The three lowest ³D levels of C⁴⁺, with all forces screened at κ = 0.02

Two electrons move in continuous space around a fixed nucleus of charge 6. In atomic units,
H = p₁²/2 + p₂²/2 − 6exp(−0.02r₁)/r₁ − 6exp(−0.02r₂)/r₂ + exp(−0.02r₁₂)/r₁₂.
The ³D sector has L = 2, even parity and antisymmetry in the positions of 1 and 2. Its continuum starts at E∞, the screened 1s energy of C⁵⁺. Enclose its lowest levels E₁ ≤ E₂ ≤ E₃, relative to the binding energies Bₖ = E∞ − Eₖ, taking the bound on E₄ from a homotopy.

Bounds and the final ranges are rounded outwards (lower ends down, upper ends up), but Ritz values along the path to the nearest. Gaps, shortfalls and margins come from the printed numbers, unless stated otherwise.

The start. Dropping exp(−0.02r₁₂)/r₁₂ leaves H(0), two electrons in −6exp(−0.02r)/r. Counting nodes in interval arithmetic gives −17.8802993364 ≤ E∞ ≤ −17.8802993363. Every other orbital lies above −4.4, and twice that exceeds E∞, so below E∞ one electron stays in 1s. Screening raises a level by between 0 and 0.12:
orbital | Coulomb | screened ≥ | Coulomb + 0.12
3d | −2.0000 | −1.8821 | −1.8800
4d | −1.1250 | −1.0092 | −1.0050
5d | −0.7200 | −0.6067 | −0.6000
6d | −0.5000 | −0.3897 | −0.3800
7d | −0.3673 | −0.2604 | −0.2473
8d | −0.2813 | −0.1781 | −0.1613
9d | −0.2222 | −0.1232 | −0.1022
10d | −0.1800 | −0.0853 | −0.0600
11d | −0.1488 | −0.0587 | −0.0288
Adding E∞, the lowest ³D levels of H(0) are at least −19.7624 (1s3d), −18.8895 (1s4d), −18.4870 (1s5d), −18.2700 (1s6d), −18.1407 (1s7d), −18.0584 (1s8d), −18.0035 (1s9d), −17.9656 (1s10d) and −17.9390 (1s11d).

The homotopy. H(t) = H(0) + t exp(−0.02r₁₂)/r₁₂ increases with t, so a lower bound on a level holds for all later t. Each step picks a t at which level j is still under the known bound ρ on level j + 1, and bounds level j by Temple's inequality, Eⱼ ≥ ⟨H⟩ − σ²/(ρ − ⟨H⟩), for a function of 165 terms with variance σ². It starts from H(0)'s level 7, and rounds each bound down:
t | known | ⟨H(t)⟩ | σ² | new
0.79 | E₇ ≥ −18.0035 | −18.00481 | 1.80e-6 | E₆ ≥ −18.0062
1 | E₆ ≥ −18.0062 | −18.04837 | 3.75e-6 | E₅ ≥ −18.0485
1 | E₅ ≥ −18.0485 | −18.12954 | 6.28e-4 | E₄ ≥ −18.1373
So the index falls from 7 to 4, and that level's Ritz value at t = 1 is −18.1372.

The lowest Ritz values along the path, in the homotopy's space of 165 terms:
t | E₁ | E₂ | E₃ | E₄ | E₅
0 | −19.7624 | −18.8894 | −18.4869 | −18.2699 | −18.1407
0.25 | −19.6046 | −18.8028 | −18.4333 | −18.2342 | −18.1157
0.5 | −19.4537 | −18.7201 | −18.3821 | −18.2001 | −18.0920
0.75 | −19.3096 | −18.6412 | −18.3334 | −18.1678 | −18.0696
1 | −19.1724 | −18.5662 | −18.2872 | −18.1372 | −18.0484

Temple and Lehmann. Take the bound on E₄ as ρ = −18.1373. No level lies between E₃ and ρ, so (H − E₃)(H + 18.1373) ≥ 0. Any ψ with ⟨H⟩ < −18.1373 and variance σ² then gives E₃ ≥ ⟨H⟩ − σ²/(−18.1373 − ⟨H⟩). Temple's bound uses the third Rayleigh–Ritz function, and Lehmann's the function that maximizes the right-hand side, among
ψ = [w₂²P(Ω) + w₁w₂P(Ω − 2) + w₁²P(Ω − 4)] exp(−6r₁ − 0.77r₂) + [w₂²P(Ω − 2) + w₁w₂P(Ω − 3)] exp(−6r₁ − 6r₂) − (1 ↔ 2),
where wⱼ = xⱼ + iyⱼ, and each P(n) is any polynomial of degree n in r₁, r₂, r₁₂ (absent for n < 0). The table gives the Ritz upper bound, that function's variance, the two lower bounds, and the gap from Lehmann to Ritz.
Ω | terms | Ritz | σ² | Temple | Lehmann | gap/B₃ | seconds
1 | 4 | −0.65 | 109 | – | – | – | 0.08
2 | 12 | −18.242 | 0.0145 | −18.39 | −18.297 | 0.14 | 0.2
3 | 28 | −18.275 | 0.0204 | −18.43 | −18.289 | 0.034 | 0.5
4 | 57 | −18.2857 | 0.00733 | −18.336 | −18.2882 | 0.0061 | 2
5 | 103 | −18.28710 | 8.75e-4 | −18.2930 | −18.28752 | 0.0010 | 3
6 | 171 | −18.287202 | 6.40e-5 | −18.28763 | −18.287265 | 1.5e-4 | 6
Up to Ω = 1 the Ritz value exceeds −18.1373, so no lower bound is given. Interval arithmetic certifies −18.287265 ≤ E₃ ≤ −18.287202, and the upper bound gives the scale B₃ ≈ 0.4069.

A certificate of 10 terms:
ψ = (1 − 1.376r₂ − 0.004206r₁₂ + 0.49r₂² + 0.002004r₂r₁₂ − 0.04777r₂³ − 0.0002104r₂²r₁₂ − 0.0000006152r₁r₂r₁₂) w₂² exp(−6r₁ − 0.77r₂) + (−4.123r₂ + 0.2739r₁₂) w₂² exp(−6r₁ − 6r₂) − (1 ↔ 2)
has ⟨H⟩ ≈ −18.19185 and σ² ≈ 0.00529. Subtracting 0.00529/0.05455 gives E₃ ≥ −18.2889, which is 0.0042 B₃ short of the upper bound. Refitting without each term in turn, with unrounded coefficients, multiplies the shortfall by 1.3, 1.7, 1.0, 2.7, 1.0, 4.6, 1.0, 1.0, 1.3, 1.0.

Uncertified moments of three trial functions for E₃, where a cusp is the mean logarithmic slope of ψ at contact:
function | Ritz, Ω = 2 | Lehmann, Ω = 2 | Ritz, Ω = 6
⟨r₁⟩ = ⟨r₂⟩ | 4.804 | 4.807 | 3.592
⟨r₁₂⟩ | 9.361 | 9.366 | 6.940
⟨1/r₁₂⟩ | 0.1270 | 0.1192 | 0.1986
cusp in r₁ (Kato's value: −6) | −6.000 | −6.000 | −6.000

Level 2. The lower bound on E₃, rounded down, now serves as ρ = −18.288, with
ψ = [w₂²P(Ω) + w₁w₂P(Ω − 2) + w₁²P(Ω − 4)] exp(−6r₁ − 1.6r₂) + [w₂²P(Ω − 2) + w₁w₂P(Ω − 3)] exp(−6r₁ − 6r₂) − (1 ↔ 2).
Ω | terms | Ritz | σ² | Temple | Lehmann | gap/B₂ | seconds
1 | 4 | −18.43 | 0.163 | −19.6 | −19.18 | 1.1 | 0.08
2 | 12 | −18.555 | 0.0325 | −18.68 | −18.589 | 0.050 | 0.2
3 | 28 | −18.5655 | 0.00458 | −18.583 | −18.5683 | 0.0041 | 0.6
4 | 57 | −18.56620 | 3.15e-4 | −18.5674 | −18.56646 | 3.8e-4 | 1
5 | 103 | −18.566232 | 1.96e-5 | −18.566303 | −18.566254 | 3.2e-5 | 3
6 | 171 | −18.5662333 | 8.98e-7 | −18.5662366 | −18.5662350 | 2.5e-6 | 7
At Ω = 2, by the unrounded values, Lehmann gives up about 0.0052 in ⟨H⟩ to cut σ² from 0.0325 to 0.0101. So −18.5662350 ≤ E₂ ≤ −18.5662333, and the upper bound gives the scale B₂ ≈ 0.6859.

A certificate of 9 terms:
ψ = (1 − 0.2r₂ + 0.067r₁₂ − 0.014r₁r₂ + 0.014r₁r₁₂ − 0.023r₁₂² − 0.044r₂³ − 0.00025r₁r₁₂² + 0.0022r₁₂³) w₂² exp(−6r₁ − 1.6r₂) − (1 ↔ 2)
has ⟨H⟩ ≈ −18.56322 and σ² ≈ 0.00258. Subtracting 0.00258/0.27522 gives E₂ ≥ −18.5726, which is 0.0093 B₂ short of the upper bound. Refitted without each term in turn, the shortfall grows by factors of 28, 3.5, 2.2, 1.1, 1.1, 1.8, 110, 1.0, 1.4.

Where the slack in E₂ is. By quadrature, each range of the larger distance holds these shares of the Ritz function's probability and variance:
max(r₁, r₂) | probability at Ω = 5 | σ² at Ω = 2 | σ² at Ω = 5
below 0.08 | < 0.1% | 0.1% | 0.8%
0.08 to 0.6 | 0.3% | 55.2% | 58.1%
0.6 to 4 | 39.3% | 37.3% | 34.9%
4 to 10 | 60.4% | 7.4% | 5.4%
above 10 | < 0.1% | < 0.1% | 0.8%

Level 1. The lower bound on E₂, rounded down, now serves as ρ = −18.567, with
ψ = [w₂²P(Ω) + w₁w₂P(Ω − 2) + w₁²P(Ω − 4)] exp(−6r₁ − 2.2r₂) + [w₂²P(Ω − 2) + w₁w₂P(Ω − 3)] exp(−6r₁ − 6r₂) − (1 ↔ 2).
Ω | terms | Ritz | σ² | Temple | Lehmann | gap/B₁ | seconds
0 | 1 | −19.03 | 0.284 | −19.65 | −19.65 | 0.48 | 0.05
1 | 4 | −19.1599 | 0.0402 | −19.228 | −19.194 | 0.026 | 0.08
2 | 12 | −19.17178 | 0.00542 | −19.1808 | −19.1744 | 0.0020 | 0.3
3 | 28 | −19.17242 | 3.95e-4 | −19.17308 | −19.17273 | 2.4e-4 | 0.4
4 | 57 | −19.172443 | 3.53e-5 | −19.172502 | −19.172483 | 3.1e-5 | 1
5 | 103 | −19.17244434 | 4.10e-6 | −19.1724512 | −19.1724492 | 3.8e-6 | 3
6 | 171 | −19.172444377 | 4.34e-7 | −19.17244510 | −19.17244493 | 4.3e-7 | 6
So −19.17244493 ≤ E₁ ≤ −19.172444377, and the upper bound gives the scale B₁ ≈ 1.292.

A certificate of 8 terms:
ψ = (1 + 0.7r₂ + 0.098r₁₂ − 0.1r₁r₂ + 0.1r₁r₁₂ − 0.02r₁₂² + 0.083r₂³) w₂² exp(−6r₁ − 2.2r₂) + (0.17) w₂² exp(−6r₁ − 6r₂) − (1 ↔ 2)
has ⟨H⟩ ≈ −19.17237 and σ² ≈ 0.00107. Subtracting 0.00107/0.60537 gives E₁ ≥ −19.1742, which is 0.0014 B₁ short of the upper bound. Refitted without each term in turn, the shortfall grows by factors of 41, 15, 3.2, 2.3, 2.3, 2.1, 6.4, 1.3.

What mattered for E₁. With the space at Ω = 5 restricted in one way at a time, the unrounded bounds lie this far from the unrounded Ritz value at Ω = 6, in units of B₁:
restriction | terms | Ritz above | Lehmann below
full space | 103 | 2.6e-8 | 3.7e-6
without exp(−6r₁ − 6r₂) | 80 | 3.4e-7 | 2.9e-5
no r₁₂ in P | 46 | 1.7e-4 | 0.0038
even powers of r₁₂ in P | 65 | 1.2e-5 | 0.0011
P linear in r₁₂ | 75 | 1.9e-6 | 1.7e-4
P quadratic in r₁₂ | 91 | 9.1e-8 | 1.4e-5
only the factor w₂² | 76 | 2.0e-6 | 8.5e-5

What the starting level buys:
start at t = 0 | steps in t | E₄ ≥ | margin over E₃'s upper bound, in B₃
E₄ ≥ −18.27 | none | −18.27 | 0.042
E₅ ≥ −18.1407 | 0.95 | −18.1455 | 0.35
E₆ ≥ −18.0584 | 0.86, 1 | −18.1374 | 0.37
E₇ ≥ −18.0035 | 0.79, 1, 1 | −18.1373 | 0.37
E₈ ≥ −17.9656 | 0.735, 1, 1, 1 | −18.1373 | 0.37
E₉ ≥ −17.939 | 0.695, 1, 1, 1, 1 | −18.1373 | 0.37

What follows. One unit of energy is about 27.211 eV, and the approximate values come from the lower ends. The last 2 columns show how far each lower bound falls short of the best upper one, divided by that level's scale.
k | Bₖ | ≈ Bₖ in eV | H(0) | Lehmann
1 | 1.292145040 to 1.292145594 | 35.2 | 0.46 | 4.3e-7
2 | 0.6859339 to 0.6859357 | 18.7 | 0.47 | 2.5e-6
3 | 0.406902 to 0.406966 | 11.1 | 0.49 | 1.5e-4
The fourth ³D level is bound by at most 0.26.